The best shape of cluster for the spinless t–V model on the ladder with decorated rungs at n = 1/2

Spinless fermions move on an infinite one-dimensional lattice with sites A, B and C in each cell. Each cell's bonds, with the far end's cell offset in brackets, are of two types:
  α (legs): A–A(1), C–C(1), with t = 1
  β (rungs): A–B, B–C, with t = 1.5
Coordination numbers are 3 for A and C, and 2 for B.

  H = Σ_bonds [−t T_ij + V q_i q_j],

with T_ij = c†_i c_j + h.c. and q_i = n_i − ½. Here V = 2. There are n = 1/2 fermions per site, or 3/2 per cell, and e is the ground-state energy per site.

Which of these clusters of seven sites gives the highest lower bound on e? Sites are named by position, so B1 is site B of cell 1.
  (a) A0 B0 A1 A2 A3 A4 A5
  (b) A0 B0 A1 A2 A3 A4 B4
  (c) A0 B0 C0 A1 A2 A3 A4
  (d) A0 A1 B1 C1 A2 C2 A3
  (e) A0 C0 A1 B1 C1 A2 C2
  (f) A0 B0 A1 B1 C1 C2 C3
  (g) A0 B0 A1 B1 C1 A2 B2
  (h) A0 B0 A1 B1 C1 B2 C2
  (i) A0 B0 C0 A1 B1 C1 A2

Bounds are rounded outwards (lower ones down, upper ones up). Gaps come from the printed numbers.

Averaging a ground state over the lattice's symmetries keeps its energy and gives equivalent terms equal means. The equivalent sites are A ~ C. So if a cluster operator h has the same total coefficient, for each type of term, as one cell of H, then 3e = ⟨h⟩, which is at least the lowest level λ of h over all sectors of particle number. Particle–hole symmetry makes a chemical potential unnecessary. A cluster's means refer to the lowest state of h, or to a mixture if there are several. A cell has two α bonds and two β bonds, so with the sites numbered as listed, equal weights are:
cluster | bonds | shape | weight of a bond (α, β) | of a site (A, B)
(a) | α 13 34 45 56 67, β 12 | path | 2/5, 2 | 1/3, 1
(b) | α 13 34 45 56, β 12 67 | path | 1/2, 1 | 2/5, 1/2
(c) | α 14 45 56 67, β 12 23 | path | 1/2, 1 | 1/3, 1
(d) | α 12 25 46 57, β 23 34 | tree | 1/2, 1 | 1/3, 1
(e) | α 13 25 36 57, β 34 45 | tree | 1/2, 1 | 1/3, 1
(f) | α 13 56 67, β 12 34 45 | path | 2/3, 2/3 | 2/5, 1/2
(g) | α 13 36, β 12 34 45 67 | tree | 1, 1/2 | 1/2, 1/3
(h) | α 13 57, β 12 34 45 67 | path | 1, 1/2 | 1/2, 1/3
(i) | α 14 36 47, β 12 23 45 56 | 6-ring, one dangling site | 2/3, 1/2 | 2/5, 1/2

Upper bounds come from trial states. Uncorrelated sites, filled at random, have energy 0. A Hartree–Fock state in a doubled cell (densities that differ by up to 0.51 on equivalent sites) gives e ≤ −1.1902. Matrix-product states of bond dimension 16, 40 and 100 give e ≤ −1.2164, −1.2178 and −1.2179. A gap is the distance from a lower bound to −1.2179, relative to the energy 1.2179 gained over the uncorrelated sites.

N lists the particle numbers in one optimal mixture, with uncertified probabilities.
cluster | equal weights | optimized weights | gap | N | seconds
(a) | −1.8548 | −1.5806 | 30% | 2 (0.044), 3 (0.455), 4 (0.455), 5 (0.045), others (0.001) | 0.2
(b) | −1.7120 | −1.5806 | 30% | 3 (0.498), 4 (0.498), others (0.004) | <0.1
(c) | −1.4921 | −1.4530 | 19% | 3 (0.50), 4 (0.50) | 0.1
(d) | −1.4265 | −1.3187 | 8.3% | 2 (0.09), 3 (0.41), 4 (0.41), 5 (0.09) | 0.1
(e) | −1.2860 | −1.2860 | 5.6% | 2 (0.50), 5 (0.50) | <0.1
(f) | −1.4984 | −1.4232 | 17% | 3 (0.50), 4 (0.50) | 0.1
(g) | −1.4236 | −1.3199 | 8.4% | 3 (0.50), 4 (0.50) | 0.1
(h) | −1.4494 | −1.4341 | 18% | 3 (0.50), 4 (0.50) | <0.1
(i) | −1.3502 | −1.3086 | 7.4% | 3 (0.50), 4 (0.50) | 0.2

Cluster (e) is best either way. More bonds do not settle it: (i) has 7, against 6 in (e). Reweighting helps (a) most, by 0.2742.

The weights of (b) round to
  h = −2(T_13 + T_56)/2 − 3(T_12 + T_67)/2 + 4(q_1 q_3 + q_5 q_6)/2 + 4(q_1 q_2 + q_6 q_7)/2.
With 0, 1, 2, … fermions the lowest levels are about 2.00, −1.37, −4.742, −4.742, −4.742, −4.742, −1.37, 2.00. The proved minimum gives e ≥ −4.7417/3 ≥ −1.5806.

The weights of (i) round to
  h = −0.94 T_14 − 0.18 T_36 − 0.88 T_47 − 0.51 T_12 − 0.23 T_23 − 1.54 T_45 − 0.72 T_56 + 2.03 q_1 q_4 + 0.53 q_3 q_6 + 1.44 q_4 q_7 + 0.21 q_1 q_2 + 0.65 q_2 q_3 + 2.52 q_4 q_5 + 0.62 q_5 q_6.
The levels are about 2.00, −2.37, −3.24, −3.926, −3.926, −3.24, −2.37, 2.00. The proved minimum gives e ≥ −3.9258/3 = −1.3086.

For (e) the weights round to
  h = −2(T_13 + T_25 + T_36 + T_57)/4 − 3(T_34 + T_45)/2 + 4(q_1 q_3 + q_2 q_5 + q_3 q_6 + q_5 q_7)/4 + 4(q_3 q_4 + q_4 q_5)/2.
The levels are about 2.00, −2.19, −3.858, −3.73, −3.73, −3.858, −2.19, 2.00. The proved minimum gives e ≥ −3.8579/3 ≥ −1.2860.

The gap 0.0681 of (e) splits among the terms of H by the difference of their uncertified means:
term | coefficient per site | mean in the bound | in the best trial state | part of the gap
T_ij on α bonds | −2/3 | 0.4084 | 0.3894 | 0.013
T_ij on β bonds | −1 | 0.6245 | 0.6375 | −0.013
q_i q_j on α bonds | 4/3 | −0.1365 | −0.0921 | 0.059
q_i q_j on β bonds | 4/3 | −0.1555 | −0.1485 | 0.009

Two shapes can share H, each adding its own λ. Pairing (e) with (a), (b), (c), (d), (f), (g), (h) or (i) gains nothing at this precision.

Result: −1.2860 ≤ e ≤ −1.2179, a gap of 5.6%. The lower bound comes from cluster (e), as worked above. The best mean-field energy found, −1.1902, is too high by 0.0277 to 0.0958.

With V tripled, the optimized bounds become (a) −2.5633, (b) −2.5615, (c) −2.4048, (d) −2.3017, (e) −2.2986, (f) −2.3669, (g) −2.2688, (h) −2.3863 and (i) −2.2671, so now (i) is best.